A characteristic polynomial for two bosons and an impurity on a tetrahedron

The bonds ⟨ij⟩ are 1–2, 1–3, 1–4, 2–3, 2–4, 3–4. Two bosons hop with amplitude −t and an impurity with −t′. Two bosons on one site have energy U, and each boson on the impurity's site adds V. Enclose the lowest eigenvalue E₀ for
  (a) t = 1; t′ = 4; U = −8; V = 2
  (b) t = 1; t′ = 2; U = −8; V = −4
  (c) t = 1; t′ = 1; U = −8; V = 3

Bounds are rounded outwards (lower ones down, upper ones up). Percentages come from the rounded numbers as printed.

(a) Let ψ depend on the particles' sites, in the order named. No off-diagonal element is positive, so by Perron–Frobenius some ground state is nonnegative and has every symmetry. Up to the site permutations (1 2 3 4) and (1 2), and exchanging the bosons, the amplitudes (with their weights) are ψ₁ on [1,1,1] (4), ψ₂ on [1,1,2] (12), ψ₃ on [1,2,1] (24), ψ₄ on [1,2,3] (24). The weight w counts the configurations that share an amplitude. H is symmetric for the squared norm Σ wψ², and ⟨H⟩ = Σ wψ(Hψ)/Σ wψ². On the amplitudes, H acts as
  (Hψ)₁ = −4ψ₁ − 12ψ₂ − 6ψ₃
  (Hψ)₂ = −4ψ₁ − 16ψ₂ − 2ψ₃ − 4ψ₄
  (Hψ)₃ = −ψ₁ − ψ₂ − 4ψ₃ − 10ψ₄
  (Hψ)₄ = −2ψ₂ − 10ψ₃ − 6ψ₄
The sums of the principal minors, size by size, are −4 − 16 − 4 − 6 = −30; 16 + 10 + 24 + 62 + 88 − 76 = 124; −8 − 64 + 340 + 1180 = 1448; −2272. So q(x) = det(x − H) = x⁴ + 30x³ + 124x² − 1448x − 2272.

Expand about a whole number just below the spectrum: q(−22 + u) = u⁴ − 58u³ + 1048u² − 5936u + 4416. The roots u are real because H is Hermitian, and positive because the signs alternate. With cₖ the coefficient of uᵏ, Σ 1/u = −c₁/c₀ and Σ 1/u² = (c₁² − 2c₀c₂)/c₀², and each sum exceeds the term of the lowest root. Σ 1/u = 371/276 gives E₀ ≥ −21.2561 (Newton's step), and Σ 1/u² = (5936² − 2·4416·1048)/4416² gives E₀ ≥ −22 + 4416/√25980160 ≥ −21.1337. The quotient of the sums is a weighted mean of the roots, so E₀ ≤ −22 + 5936·4416/25980160 ≤ −20.9910. The trial state ψ = (5, 6, 2, 2) has Hψ = (−104, −128, −39, −44) and ⟨H⟩ = (−2080 − 9216 − 1872 − 2112)/(100 + 432 + 96 + 96) = −3820/181 ≤ −21.1049.

Hence −21.1337 ≤ E₀ ≤ −21.1049, a gap of 0.22% of the trial energy's depth below the best unsymmetrized configuration (at −8). Numerically (uncertified) E₀ ≈ −21.1283, so the upper bound has 81% of the slack.

(b) Now
  (Hψ)₁ = −16ψ₁ − 6ψ₂ − 6ψ₃
  (Hψ)₂ = −2ψ₁ − 12ψ₂ − 2ψ₃ − 4ψ₄
  (Hψ)₃ = −ψ₁ − ψ₂ − 8ψ₃ − 6ψ₄
  (Hψ)₄ = −2ψ₂ − 6ψ₃ − 4ψ₄
The minors add to −16 − 12 − 8 − 4 = −40; 180 + 122 + 64 + 94 + 40 − 4 = 496; −1360 − 592 + 88 + 72 = −1792; −1536. So q(x) = x⁴ + 40x³ + 496x² + 1792x − 1536 = (x + 12)(x³ + 28x² + 160x − 128).

Now q(−20 + u) = u⁴ − 40u³ + 496u² − 2048u + 1024. Σ 1/u = 2 gives E₀ ≥ −19.5000, and Σ 1/u² = (2048² − 2·1024·496)/1024² gives E₀ ≥ −20 + 1024/√3178496 ≥ −19.4257. Their quotient gives E₀ ≤ −20 + 2048·1024/3178496 ≤ −19.3402. The trial state ψ = (11, 4, 2, 1) has Hψ = (−212, −78, −37, −24) and ⟨H⟩ = (−9328 − 3744 − 1776 − 576)/(484 + 192 + 96 + 24) = −3856/199 ≤ −19.3768.

Hence −19.4257 ≤ E₀ ≤ −19.3768, a gap of 1.4% of the trial energy's depth below the best unsymmetrized configuration (at −16). Numerically E₀ ≈ −19.4231, so the upper bound has 95% of the slack.

(c) Now
  (Hψ)₁ = −2ψ₁ − 3ψ₂ − 6ψ₃
  (Hψ)₂ = −ψ₁ − 10ψ₂ − 2ψ₃ − 4ψ₄
  (Hψ)₃ = −ψ₁ − ψ₂ − 4ψ₄
  (Hψ)₄ = −2ψ₂ − 4ψ₃ − 3ψ₄
The minors add to −2 − 10 − 3 = −15; 17 − 6 + 6 − 2 + 22 − 16 = 21; 52 − 35 + 50 + 134 = 201; −412. So q(x) = x⁴ + 15x³ + 21x² − 201x − 412.

Now q(−13 + u) = u⁴ − 37u³ + 450u² − 1930u + 1356. Σ 1/u = 965/678 gives E₀ ≥ −12.2975, and Σ 1/u² = (1930² − 2·1356·450)/1356² gives E₀ ≥ −13 + 1356/√2504500 ≥ −12.1432. Their quotient gives E₀ ≤ −13 + 1930·1356/2504500 ≤ −11.9550. The trial state ψ = (4, 9, 2, 3) has Hψ = (−47, −110, −25, −35) and ⟨H⟩ = (−752 − 11880 − 1200 − 2520)/(64 + 972 + 96 + 216) = −4088/337 ≤ −12.1305.

Hence −12.1432 ≤ E₀ ≤ −12.1305, a gap of 0.31% of the trial energy's depth below the best unsymmetrized configuration (at −8). Numerically E₀ ≈ −12.1351, so the lower bound has 64% of the slack.